Barta's bound for the XY model on a 13-site fragment of the kagome lattice

For 13 spins 1/2, H = Σ (−SᵢˣSⱼˣ − SᵢʸSⱼʸ) over 16 bonds: 1–4, 2–3, 2–5, 3–5, 4–6, 5–7, 5–8, 6–7, 6–9, 7–8, 7–9, 8–10, 9–11, 9–12, 10–13, 11–12. Bound the lowest energy E with total Sᶻ = 1/2, and the step from E to the lowest energy with Sᶻ = 3/2.

Bounds are rounded outwards (lower ones down, upper ones up) unless marked “about”, and the stars' minima are rounded down. Errors and the step's range come from the printed bounds.

Every exchange element is −1/2, though the graph has odd loops, so E ≥ min Hψ/ψ for any ψ > 0 on the 1716 configurations with 6 spins down. If a counts antiparallel bonds, ψ = 1 has Hψ/ψ = −0.5a. As a is at most 12 and averages 16×2×6×7/(13×12) = 112/13, −6 ≤ E ≤ −4.307.

Take ψ = tᵃ with t = 1.14. Exchanging an antiparallel bond's spins adds −½t^(the change in a) to the diagonal energy. The worst configuration at each a:
a | configurations | down spins of the worst | Hψ/ψ
12 | 61 | {1,2,6,7,10,11} | −½(4 + 6t⁻¹ + 2t⁻²) ≥ −5.402
11 | 228 | {2,4,5,6,10,11} | −½(3t + 4 + 3t⁻¹ + t⁻²) ≥ −5.411
10 | 313 | {2,4,6,8,10,11} | −½(6t + 4) ≥ −5.420
9 | 320 | {1,2,6,7,9,13} | −½(t³ + 3t² + 2t + 2 + t⁻¹) ≥ −5.269
8 | 343 | {1,5,7,8,9,11} | −½(2t³ + 2t² + 2t + 2) ≥ −4.922
7 | 218 | {1,6…10} | −½(t⁴ + t³ + 2t² + 2t + t⁻¹) ≥ −4.464
6 | 133 | {1,4,8,10,11,12} | −½(3t³ + 2t² + t) ≥ −4.092
5 | 72 | {1,4…8} | −½(t⁴ + 2t³ + 2t²) ≥ −3.626
4 | 24 | {1,2,3,5,7,8} | −½(t⁴ + 2t³ + t) ≥ −2.897
3 | 2 | {2,3,5,7,8,10} | −½(t⁴ + t³ + t) ≥ −2.156
2 | 2 | {1,4,6,9,11,12} | −½(t⁴ + t³) ≥ −1.586
So E ≥ −5.420. Raising t worsens the row a = 10, and lowering it a = 11. Numerically, those values of a hold 25% and 37% of the true state's weight.

For comparison, a star of d bonds with Sᶻ = m has its lowest level at −Δ/4 − ½√((d+1)²/4 + (Δ² − 1)m²) if |m| ≤ (d − 1)/2, where Δ = 0 is the zz coupling. Its polarized states, at Δd/4, lie higher. H is half the sum of the stars of 1, 2, 3 and 4 bonds around every site, with the minima −2/4, −½√(1.5² − 1×0.5²), −4/4 and −½√(2.5² − 1×0.5²), so E ≥ ½(−2×0.5 − 6×0.708 − 2×1 − 3×1.225) = −5.4615.

The eigenvector certifies −4.91208 ≤ E ≤ −4.91207. Barta's and Rayleigh's bounds, each optimized, with parameters counted after symmetry and errors relative to that upper end:
  tᵃ (1 parameter): −5.412 (10%) and −4.732 (3.7%)
  a factor per bond and site (12 parameters): −5.153 (4.9%) and −4.867 (0.92%)
  + pairs at distance 2 (20 parameters, 0.1 s): −5.011 (2.0%) and −4.9052 (0.14%)
  + all pairs (30 parameters, 0.1 s): −4.952 (0.81%) and −4.91148 (0.012%)
Rayleigh's best t is about 1.312, and at its unrounded value Barta's bound is about −6.4.

With 5 spins down, such functions give [−4.724, −4.66849]. So by them alone the step lies between −4.724 + 4.91148 = 0.18748 and −4.66849 + 4.952 = 0.28351. That sector's eigenvector certifies [−4.66903, −4.66902], and the two eigenvectors narrow the difference to [0.24304, 0.24306].